Free energy of the Ising model with couplings of both signs on the Lieb lattice with two types of bond

The infinite Lieb lattice has sites A, B and C in each cell (x,y). With a bare letter meaning cell 0, the bonds of type 1 are the translates of A–B and A–B(−1,0); those of type 2 are the translates of A–C and A–C(0,−1). Each site has a spin + or −, and δᵢⱼ is 1 for equal spins and 0 otherwise. The Boltzmann weight has a factor 8^δᵢⱼ for each bond of type 1 and (3/4)^δᵢⱼ for each bond of type 2. Up to a shift of the energy's zero, that is H = −ΣJσᵢσⱼ with βJ₁ = 1.040 and βJ₂ = −0.144. Z sums these weights on a box of N sites with free boundaries. Bound p = lim (ln Z)/N, which is −βf per site.

Bounds are rounded outwards (lower ones down, upper ones up). Gaps and percentages come from the printed numbers.

Give the states +, − independent probabilities (1/60, 59/60) on A; (1/53, 52/53) on B; (7/11, 4/11) on C. By Gibbs–Bogoliubov, p is at least any state's entropy plus its mean log weight, here 0.27795 + 0.64340 ln 8 + (27/110) ln(3/4), so p ≥ 1.5452.

Order the sites by y, then x, then letter, and write the weight as a product of one factor W per site, which depends on that site and on a few earlier ones, its shield. Summing over the last site turns its W into a number R(shield), and so on backwards, so each site multiplies Z by between min R and max R. Moving a positive factor from some sites in one W to their translates in another leaves p unchanged, and can make R more even. Each site is numbered 0, and its shield 1, 2, … is the first k of its list, but always includes those before the semicolon, with which it interacts.
A: B(−1,0), C(0,−1); C(1,−1), C(2,−1), C(3,−1), C(−1,0), C(4,−1), C(−2,0), C(5,−1), C(−3,0), C(6,−1)
B: A; C(1,−1), C(2,−1), C(3,−1), C(4,−1), C(5,−1), C(−1,0), C(6,−1), C(−2,0), C(7,−1), C(−3,0)
C: A; C(−1,0), C(−2,0), B, C(−3,0), C(1,−1), C(−4,0), C(2,−1), C(3,−1), C(−5,0), C(4,−1)
Shield states are listed up to reversing all spins.

With nothing moved, only the sites that interact with site 0 matter.
A: W = 8^δ₀₁ · (3/4)^δ₀₂, so R(++) = 6 + 1 = 7, R(+−) = 8 + 3/4 = 35/4.
B: W = 8^δ₀₁, and R = 8 + 1 = 9 always.
C: W = (3/4)^δ₀₁, and R = 3/4 + 1 = 7/4 always.
Hence 7 × 9 × 7/4 ≤ e^(3p) ≤ 35/4 × 9 × 7/4, and 1.567 ≤ p ≤ 1.642.

At k = 2, move factors from 1,2 of A to 0,2 of B.
A: W = 8^δ₀₁ · (3/4)^δ₀₂ · (5/4)^δ₁₂, and R = 15/2 + 5/4 = 35/4 always.
B: W = 8^δ₀₁ · (4/5)^δ₀₂, so R(++) = 32/5 + 1 = 37/5, R(+−) = 8 + 4/5 = 44/5.
C: W = (3/4)^δ₀₁, and R = 3/4 + 1 = 7/4 always.
Hence 35/4 × 37/5 × 7/4 ≤ e^(3p) ≤ 35/4 × 44/5 × 7/4, and 1.576 ≤ p ≤ 1.635.

At k = 3, move factors from 1,2 of A to 0,2 of B; 1,3 of A to 0,3 of B and 1,2 of B to 0,3 of A.
A: W = 8^δ₀₁ · (3/4)^δ₀₂ · (5/4)^δ₁₂ · (9/8)^δ₁₃ · (6/7)^δ₀₃, so R(+++) = 405/56 + 45/32 = 1935/224, R(++−) = 15/2 + 15/14 = 60/7, R(+−+) = 54/7 + 27/32 = 1917/224, R(+−−) = 8 + 9/14 = 121/14.
B: W = 8^δ₀₁ · (4/5)^δ₀₂ · (8/9)^δ₀₃ · (7/6)^δ₁₂, so R(+++) = 896/135 + 7/6 = 2107/270, R(++−) = 112/15 + 28/27 = 1148/135, R(+−+) = 64/9 + 4/5 = 356/45, R(+−−) = 8 + 32/45 = 392/45.
C: W = (3/4)^δ₀₁, and R = 3/4 + 1 = 7/4 always.
Hence 1917/224 × 2107/270 × 7/4 ≤ e^(3p) ≤ 121/14 × 392/45 × 7/4, and 1.587 ≤ p ≤ 1.627.

At k = 4, move factors from 1,2 of A to 0,2 of B; 1,3 of A to 0,3 of B; 1,4 of A to 0,4 of B; 2,3 of A to 2,0 of C; 1,2 of B to 0,3 of A and 1,3 of B to 0,4 of A.
A: W = 8^δ₀₁ · (3/4)^δ₀₂ · (5/4)^δ₁₂ · (9/8)^δ₁₃ · (18/17)^δ₁₄ · (63/64)^δ₂₃ · (11/13)^δ₀₃ · (11/12)^δ₀₄, so R(++++) = 8.287, R(+++−) = 8.297, R(++−+) = 8.399, R(++−−) = 7.500 + 0.970 = 8.470, R(+−++) = 7.3914 + 0.8934 ≈ 8.285, R(+−+−) = 8.389, R(+−−+) = 8.305, R(+−−−) = 8.448.
B: W = 8^δ₀₁ · (4/5)^δ₀₂ · (8/9)^δ₀₃ · (17/18)^δ₀₄ · (13/11)^δ₁₂ · (12/11)^δ₁₃, so R(++++) = 8.216, R(+++−) = 8.552, R(++−+) = 7.143 + 1.051 = 8.194, R(++−−) = 8.556, R(+−++) = 8.199, R(+−+−) = 8.582, R(+−−+) = 8.267, R(+−−−) = 8.000 + 0.672 = 8.672.
C: W = (3/4)^δ₀₁ · (64/63)^δ₀₂, so R(+−++) = R(+−+−) = R(+−−+) = R(+−−−) = 3/4 + 64/63 = 445/252, and otherwise R = 37/21.
Hence, rounding outwards, 8.284 × 8.193 × 37/21 ≤ e^(3p) ≤ 8.470 × 8.672 × 445/252, and 1.594 ≤ p ≤ 1.622.

Next, arbitrary moved factors are optimized for each side separately, the lower one by a local search. The upper bound is then the Markov entropy decomposition, which replaces the entropy per site by that of a site given its shield. Gaps are relative to Δ = p − 1.2904, the gain over uniformly random states, which is 0.317 at the midpoint of the best bounds.
k | shield states | p ≥ | p ≤ | gap/Δ | time
1 | 4 | 1.580 | 1.642 | 20% | 0.1 s
2 | 6 | 1.585 | 1.635 | 16% | 0.1 s
3 | 12 | 1.593 | 1.619 | 8.2% | 0.1 s
4 | 24 | 1.599 | 1.615 | 5.0% | 0.2 s
5 | 48 | 1.6027 | 1.6113 | 2.7% | 0.2 s
7 | 192 | 1.6044 | 1.6095 | 1.6% | 0.3 s
9 | 768 | 1.6053 | 1.6086 | 1.0% | 2 s
11 | 3,072 | 1.6059 | 1.6079 | 0.63% | 10 s

Adding C(1,−1) for A, C(2,−1) for B and C(−2,0) for C at k = 3 divides the gap by 1.9, while adding C(1,−1) for B and C(−1,0) for C at k = 2 removes 19% of it. The Bethe approximation, 1.6068, is not excluded by the bounds. At k = 7, the upper bound is 1.642 with nothing moved, no better with one-site factors, 1.6098 with pairs, no better with triples and 1.6095 with four-site factors, as with all factors.

The local distribution that attains the k = 11 upper bound has, uncertified, ⟨δᵢⱼ⟩ = 0.893 on type 1 and ⟨δᵢⱼ⟩ = 0.421 on type 2, against 0.965 and 0.368 in the product state. With the weight (3/4)^(δᵢⱼ) changed to w^(δᵢⱼ), the bounds on p are these.
w | product state ≥ | k = 7 ≥ | k = 7 ≤
2/5 | 1.442 | 1.460 | 1.477
3/5 | 1.497 | 1.542 | 1.554
2/3 | 1.518 | 1.5708 | 1.5785
3/4 | 1.545 | 1.6044 | 1.6095
4/5 | 1.561 | 1.6237 | 1.6276
5/6 | 1.572 | 1.6363 | 1.6395
10/11 | 1.598 | 1.6640 | 1.6657